Temple and Schur bounds for Fe₃ as a sulfide-bridged linear trimer

All 3 sites are Fe²⁺ (s = 2). H = Σ J Sᵢ·Sⱼ over 3 bonds (model values, cm⁻¹):
J = 150 on 1–3
J = 110 on 2–3
J = 80 on 1–2
Bound E(S), the lowest energy of total spin S, and find the ground state's spin.

Bounds are rounded outwards (lower ones down, upper ones up), and the terms of Schur's sum are rounded up. Errors and differences come from the printed numbers.

With S(…) summing spins, H is H₀ = 150 S₁·S₃ + 80 S(1,3)·S₂ plus V = 30 S₂·S₃. If S(1,3) has spin a, H₀ has Kambe's levels ε = 35 a(a+1) + 40 S(S+1) − 1140. Also 30 S₂·S₃ ≥ −30×2×(2 + 1) = −180.

By Weyl, a sector's nth level is at least its nth ε − 180; ρ is this bound for n = 2. Its first Kambe state has ⟨H⟩ = η ≥ E, where each bond of V adds J × projection factors × the dot product of the groups it joins. V's squared elements w to other states follow from 6j symbols, and only nonzero ones are listed. Temple gives E ≥ η − Σw/(ρ − η) if η < ρ. The Schur complement gives E ≥ L if L < ρ and Σ w/(ε − 180 − L) ≤ η − L.

S = 1, 3 multiplets: a = 1 at ε = −990, 2 at −850, 3 at −640.
  η = −990 + 30×(1/2)×(−3) = −1035, and ρ = −1030.
  To a = 2 at −850: w = 30²×63/20 = 2835
  Temple: E ≥ −1035 − 2835/5 ≥ −1602.0, worse than Weyl's −1170.
  Schur: L = −1085.9 works, as 2835/55.9 ≤ 50.72 ≤ 50.9.

S = 0, 1 multiplet: a = 2 at ε = −930.
  η = −930 + 30×(1/2)×(−6) = −1020, which is E.

S = 2, 5 multiplets: a = 0 at ε = −900, 1 at −830, 2 at −690, 3 at −480, …
  η = −900 + 0 = −900, and ρ = −1010.
  To a = 1 at −830: w = 30²×12 = 10800
  Temple fails, as η ≥ ρ.
  Schur: L = −1072.6 works, as 10800/62.6 ≤ 172.53 ≤ 172.6.

Diagonalization certifies −1057.26 ≤ E(1) ≤ −1057.25. Errors from that upper end, relative to η − E ≈ −1035 + 1057.25 = 22.25, with Schur and Ritz keeping the lowest Kambe states exactly:
  Weyl: ≥ −1170 (507%)
  Temple: ≥ −1602.0 (2448%)
  1 state: ≥ −1085.9 (129%), ≤ −1035 (100%)
  2 states: ≥ −1057.44 (0.85%), ≤ −1056.55 (3.1%)

For other spins Weyl gives E(3) ≥ −770 from a = 1, E(4) ≥ −310 from a = 2, E(5) ≥ 300 from a = 3, and no less for the rest. That leaves S = 1 and 2 open. With every sector diagonalized, E(1) ≤ −1057.25 and any other spin has E ≥ −1020, so 1 is lowest, by at least 37.25 cm⁻¹.